Be³⁺ in a slab of width 5.5 and in an electric field of 0.2, m = 2: a lower bound from the local energy, built term by term

An electron moves at distance r from a nucleus of charge 4 fixed at the origin. An electric field of 0.2 is parallel to z. A hard wall confines it to −0.5 ≤ z ≤ 5. E is the lowest level with angular momentum 2 about the z axis. In atomic units
  H = −∇²/2 + V, with V = z/5 − 4/r.
A large variational calculation gives E ≈ −0.32791 (computed). The task is to prove a lower bound without a basis set.

The configurations are |z| ≤ r with −0.5 ≤ z ≤ 5. The lowest state is unique and has no nodes beyond those that its symmetry forces, so it is χ times a function of r and z, where χ = (x + iy)². As ∇²χ = 0, ∇²(χf) = χΔf, where Δf = ∇²f + 2∇χ·∇f/χ. Then
  |∇r|² = 1, |∇z|² = 1, ∇r·∇z = z/r, Δr = 6/r, Δz = 0.

The local energy of φ = χ exp(−S) is
  W = Hφ/φ = V + ΔS/2 − |∇S|²/2.
For any state ψ of this form, integration by parts gives ⟨ψ|H − W|ψ⟩ = ∫|∇ψ − ψ∇φ/φ|²/2 ≥ 0, so E ≥ inf W (Barta's inequality). Here S must be finite inside the region. It may have cusps, but no kink across a surface, which would add a delta function to W. W is concave in the coefficients of S, so optimizing them is a convex problem with one constraint for each configuration, and only a few constraints are active. Adding a multiple of f to S changes W at the rate Δf/2 − ∇S·∇f. It can raise the best bound by at most its coefficient times the sum of these rates, weighted by the active constraints' Lagrange multipliers. Limits are for ε → 0⁺. Where W diverges, the constraint is that its leading coefficient is not negative, and the rates are those of that coefficient. The rates use the printed coefficients. Multipliers and optimized values are only computed. The multipliers add up to 1, apart from those where W diverges, and negligible ones are left out. “Proved” means that W ≥ the bound, with its denominators cleared, was verified rigorously for all configurations by Bernstein subdivision. Proved bounds are rounded down, and the gaps and their percentages come from the bounds and E as printed.

Start with S = αr + βz + γ ln(0.5 + z) + δ ln(5 − z), for which
  W = (3α − 4)/r − α²/2 + z/5 − γ/(2(0.5 + z)²) − δ/(2(5 − z)²) − (β + γ/(0.5 + z) − δ/(5 − z))²/2 − αz(β + γ/(0.5 + z) − δ/(5 − z))/r.
With δ = −0.009, γ = −0.5, β = 0.3 and α = 1.36, E ≥ −0.63 is proved, which leaves a gap of 0.30 to the computed E.
At the optimum, the active constraints are:
  (1) r = 1/ε + 0.9, z = 0.9 (far away, at 90° to +z): multiplier 0.74
  (2) r = 1.9, z = 1.9 (along +z): multiplier 0.18
  (3) r = 0.19, z = −0.19 (along −z): multiplier 0.08
Constraint (1) lies on r = 1/ε + z, where
  W → −α²/2 + z/5 − γ/(2(0.5 + z)²) − δ/(2(5 − z)²) − (β + γ/(0.5 + z) − δ/(5 − z))²/2.

Each new term comes from a scan of simple ones, with constants sized from the variational wave function. Every candidate in turn is added, with all the coefficients roughly optimized, and one is picked by how much of the gap it closes, with a penalty for a long Δf. The other candidates shown are sampled afterwards, favouring those that gain, but leaving out any that beat it or nearly tie. Pairs of the candidates shown are tried too, though some may be skipped. A pair is kept only if it looks clearly better than those tried that include the term picked and have no tiny coefficient. The search also tries dropping a term that it added earlier, or changing any constant in it. These tries are reported only when they are adopted.

Round 1. About 50 candidates are tried for a term ηf, including these:
  f = z³/r², Δf = 6z/r² − 18z³/r⁴.
  f = z⁴/(10 + r)², Δf = 12z²/(10 + r)² − 28z⁴/(r(10 + r)³) + 6z⁴/(10 + r)⁴.
  f = z²/(3 + r²), Δf = 2/(3 + r²) − 22z²/(3 + r²)² + 8r²z²/(3 + r²)³.
  f = 1/(1 + r + z), Δf = −6/(r(1 + r + z)²) + 4/(1 + r + z)³ + 4z/(r(1 + r + z)³).
  f = ln(1 + r + z), Δf = 6/(r(1 + r + z)) − 2/(1 + r + z)² − 2z/(r(1 + r + z)²).
  f = z²/(1 + r), Δf = 2/(1 + r) − 10z²/(r(1 + r)²) + 2z²/(1 + r)³.
With all the coefficients optimized again:
  f | rates at (1), (2), (3) | weighted sum | best η | bound
  z³/r² | 0, −4.6, 34 | 1.9 | 0.011 | −0.595
  z⁴/(10 + r)² | 0, −0.16, 0.0013 | −0.029 | −0.72 | −0.594
  z²/(3 + r²) | 0, −0.96, −0.044 | −0.18 | −0.51 | −0.591
  1/(1 + r + z) | 0, 0.094, −16 | −1.3 | −0.76 | −0.393
  ln(1 + r + z) | 0, −0.36, 16 | 1.2 | 0.56 | −0.422
  z²/(1 + r) | 0, −1.9, −0.59 | −0.39 | −0.16 | −0.586
Keep 1/(1 + r + z), so that S = αr + βz + γ ln(0.5 + z) + δ ln(5 − z) + η/(1 + r + z).
With η = −0.8, δ = −0.4, γ = −0.907, β = 0.144 and α = 1.203, E ≥ −0.396 is proved, which leaves a gap of 0.068.
At the optimum, the active constraints are:
  (1) r = 3.7, z = 0.6 (at 81° to +z): multiplier 0.729
  (2) r = 1.46, z = 1.46 (along +z): multiplier 0.26
  (3) r = 4.5, z = 4.5 (along +z): multiplier 0.007
  (4) r = 0.41, z = −0.41 (along −z): multiplier 0.004
Constraint (2) lies on r = z, where
  W = (3α − 4)/z + z/5 − 3η/(z(1 + 2z)²) + 4η/(1 + 2z)³ − γ/(2(0.5 + z)²) − δ/(2(5 − z)²) − (α + β − 2η/(1 + 2z)² + γ/(0.5 + z) − δ/(5 − z))²/2.

Round 2. About 50 candidates are tried for a term ζf, including these:
  f = z³/(1 + r)³, Δf = 6z/(1 + r)³ − 36z³/(r(1 + r)⁴) + 12z³/(1 + r)⁵.
  f = ln(1 + r + z).
  f = z²/r, Δf = 2/r − 8z²/r³.
  f = r²/(10 + r), Δf = 14/(10 + r) − 10r/(10 + r)² + 2r²/(10 + r)³.
  f = z/(30 + r²), Δf = 8r²z/(30 + r²)³ − 18z/(30 + r²)².
  f = 1/(5 + r + z), Δf = −6/(r(5 + r + z)²) + 4/(5 + r + z)³ + 4z/(r(5 + r + z)³).
With all the coefficients optimized again:
  f | rates at (1), (2), (3), (4) | weighted sum | best ζ | bound
  z³/(1 + r)³ | 0.021, −0.74, −0.34, 1.7 | −0.17 | −0.036 | −0.389
  ln(1 + r + z) | −0.035, −0.17, −0.35, 7.3 | −0.043 | −0.13 | −0.390
  z²/r | 0.39, −3.2, −2.6, −18 | −0.64 | −0.010 | −0.390
  r²/(10 + r) | −0.115, 0.294, −0.657, −0.201 | −0.013 | no gain (meaning under about 1% of what is left to gain)
  z/(30 + r²) | 0.0085, −0.042, −0.021, 0.37 | −0.0034 | −12 | −0.380
  1/(5 + r + z) | 0.0025, 0.010, 0.018, −0.29 | 0.0034 | 2.1 | −0.389
Some of their pairs, including the one that looked best, as ζf + κg:
  f | g | best ζ, κ | bound
  ln(1 + r + z) | z/(30 + r²) | −0.49, −5.8 | −0.369
  z³/(1 + r)³ | r²/(10 + r) | −0.037, 0.013 | −0.389
  ln(1 + r + z) | r²/(10 + r) | −1.5, −0.31 | −0.360
  z²/r | r²/(10 + r) | −0.012, 0.021 | −0.389
Keep ln(1 + r + z) and r²/(10 + r), so that S = αr + βz + γ ln(0.5 + z) + δ ln(5 − z) + η/(1 + r + z) + ζ ln(1 + r + z) + κr²/(10 + r).
With κ = −0.3, ζ = −1.4, η = −2.5, δ = −0.1, γ = −0.943, β = 0.4817 and α = 1.527, E ≥ −0.362 is proved, which leaves a gap of 0.034.
At the optimum, the active constraints are:
  (1) r = 3.6, z = 1 (at 74° to +z): multiplier 0.499
  (2) r = 1.75, z = 0.34 (at 79° to +z): multiplier 0.34
  (3) r = 2.5, z = 2.5 (along +z): multiplier 0.14
  (4) r = 1/ε + 1, z = 1 (far away, at 90° to +z): W → −α²/2 − ακ − β²/2 − 2βγ/3 + βδ/4 − 2γ²/9 + γδ/6 − δ²/32 − κ²/2 − 2γ/9 − δ/32 + 1/5, multiplier 0.02
  (5) r = 0.45, z = −0.45 (along −z): multiplier 0.001
Constraint (5) lies on r = −z, where
  W = −(3α + 3ζ − 3η − 4)/z + z/5 − γ/(2(0.5 + z)²) + 7κ/(10 − z) + 5κz/(10 − z)² + κz²/(10 − z)³ − δ/(2(5 − z)²) − (α − β − γ/(0.5 + z) − 2κz/(10 − z) − κz²/(10 − z)² + δ/(5 − z))²/2.

Round 3. About 40 candidates are tried for a term νf, including these:
  f = 1/(0.5 + r − z), Δf = −6/(r(0.5 + r − z)²) + 4/(0.5 + r − z)³ − 4z/(r(0.5 + r − z)³).
  f = z⁴/(10 + r)².
  f = z², Δf = 2.
  f = z³/(3 + r), Δf = 6z/(3 + r) − 12z³/(r(3 + r)²) + 2z³/(3 + r)³.
  f = z⁴/(1 + r)², Δf = 12z²/(1 + r)² − 28z⁴/(r(1 + r)³) + 6z⁴/(1 + r)⁴.
  f = r², Δf = 14. It makes ε²W → −2ν² at r = 1/ε, z = 0, so ν = 0.
  f = r² − z², Δf = 12. It makes ε²W → −2ν² at r = 1/ε, z = 0, so ν = 0.
With all the coefficients optimized again:
  f | rates at (1), (2), (3), (4), (5) | weighted sum | best ν | bound
  1/(0.5 + r − z) | 0.075, 0.22, −4.8, 0, 18 | −0.54 | −0.0075 | −0.359
  z⁴/(10 + r)² | 0.031, 0.0056, −0.33, 0, −0.055 | −0.029 | −0.29 | −0.355
  z² | 0.91, 1.4, −5.5, 1.2, −17 | 0.17 | 0.0064 | −0.360
  z³/(3 + r) | 0.42, 0.25, −3.5, 0, 3.1 | −0.19 | −0.0090 | −0.359
  z⁴/(1 + r)² | 0.26, 0.10, −5.5, 0, −2.7 | −0.61 | −0.011 | −0.358
Some of their pairs, including the one that looked best, as νf + τg:
  f | g | best ν, τ | bound
  z⁴/(10 + r)² | z³/(3 + r) | −0.35, 0.0050 | −0.355
  z⁴/(10 + r)² | z² | −0.35, 0.0065 | −0.354
  z⁴/(10 + r)² | z⁴/(1 + r)² | −0.33, 0.0018 | −0.355
  z² | z³/(3 + r) | 0.044, −0.056 | −0.350
Keep z² and z³/(3 + r), so that S = αr + βz + γ ln(0.5 + z) + δ ln(5 − z) + η/(1 + r + z) + ζ ln(1 + r + z) + κr²/(10 + r) + νz² + τz³/(3 + r).
With τ = −0.06, ν = 0.047, κ = −0.13, ζ = −0.9, η = −2, δ = −0.35, γ = −0.924, β = 0.252 and α = 1.39, E ≥ −0.351 is proved, which leaves a gap of 0.023.
At the optimum, the active constraints are:
  (1) r = 2.67, z = 1.51 (at 56° to +z): multiplier 0.6141
  (2) r = 1.97, z = 0.17 (at 85° to +z): multiplier 0.32
  (3) r = 1/ε + 0.9, z = 0.9 (far away, at 90° to +z): multiplier 0.06
  (4) r = 4.4, z = 4.4 (along +z): multiplier 0.005
  (5) r = 0.44, z = −0.44 (along −z): multiplier 0.0009

Round 4. About 30 candidates are tried for a term ξf, including these:
  f = ln(5 + z²), Δf = 2/(5 + z²) − 4z²/(5 + z²)².
  f = ln(10 + r² − z²), Δf = 12/(10 + r² − z²) − 4r²/(10 + r² − z²)² + 4z²/(10 + r² − z²)².
  f = z⁴, Δf = 12z².
  f = z³/(3 + r)³, Δf = 6z/(3 + r)³ − 36z³/(r(3 + r)⁴) + 12z³/(3 + r)⁵.
  f = z²/(3 + r), Δf = 2/(3 + r) − 10z²/(r(3 + r)²) + 2z²/(3 + r)³.
  f = z³/r².
  f = z⁴/(3 + r)², Δf = 12z²/(3 + r)² − 28z⁴/(r(3 + r)³) + 6z⁴/(3 + r)⁴.
With all the coefficients optimized again:
  f | rates at (1), (2), (3), (4), (5) | weighted sum | best ξ | bound
  ln(5 + z²) | −0.185, 0.265, 0.198, −0.697, −2.62 | −0.023 | −0.23 | −0.3463
  ln(10 + r² − z²) | 0.055, 0.035, 0, 0.6, 0.6 | 0.049 | 0.15 | −0.3439
  z⁴ | 5.8, 0.19, 5.6, −520, −4.5 | 1.4 | 0.00063 | −0.3490
  z³/(3 + r)³ | −0.0037, 0.0048, 0, −0.17, 0.20 | −0.0014 | −1.3 | −0.3486
  z²/(3 + r) | −0.16, 0.27, 0, −1.8, −3.8 | −0.024 | −0.18 | −0.3464
  z³/r² | −0.0966, 0.153, 0, −3.23, 30.2 | 0.00067 | no gain
  z⁴/(3 + r)² | 0.11, 0.0078, 0, −8.6, −0.38 | 0.027 | 0.091 | −0.3478
Keep ln(10 + r² − z²), so that S = αr + βz + γ ln(0.5 + z) + δ ln(5 − z) + η/(1 + r + z) + ζ ln(1 + r + z) + κr²/(10 + r) + νz² + τz³/(3 + r) + ξ ln(10 + r² − z²).
With ξ = 0.15, τ = −0.05, ν = 0.06, κ = 0, ζ = −0.7, η = −1.9, δ = −0.22, γ = −0.933, β = 0.235 and α = 1.2573, E ≥ −0.3444 is proved, which leaves a gap of 0.016.

So far, S = 1.2573r + 0.235z − 0.933 ln(0.5 + z) − 0.22 ln(5 − z) − 1.9/(1 + r + z) − 0.7 ln(1 + r + z) + 0.06z² − 0.05z³/(3 + r) + 0.15 ln(10 + r² − z²)
gives E ≥ −0.3444. The gap is 5.5% of the first one. Optimized, all the terms give −0.3439, and leaving out one that was added earlier would give:
  without 1/(1 + r + z): −0.373
  without ln(1 + r + z): −0.352
  without r²/(10 + r): −0.3440
  without z²: −0.359
  without z³/(3 + r): −0.350

The search went further. Those steps are left out, as each gained little or was not proved, but they did lead to a better bound. The best one proved is E ≥ −0.3434, which leaves a gap of 0.015, and comes from
  S = 1.264r + 0.257z − 0.933 ln(0.5 + z) − 0.02 ln(5 − z) − 2/(1 + r + z) − 0.7 ln(1 + r + z) + 0.076z² − 0.09z³/(3 + r) + 0.12 ln(10 + r² − z²) + 0.06z⁴/(3 + r)².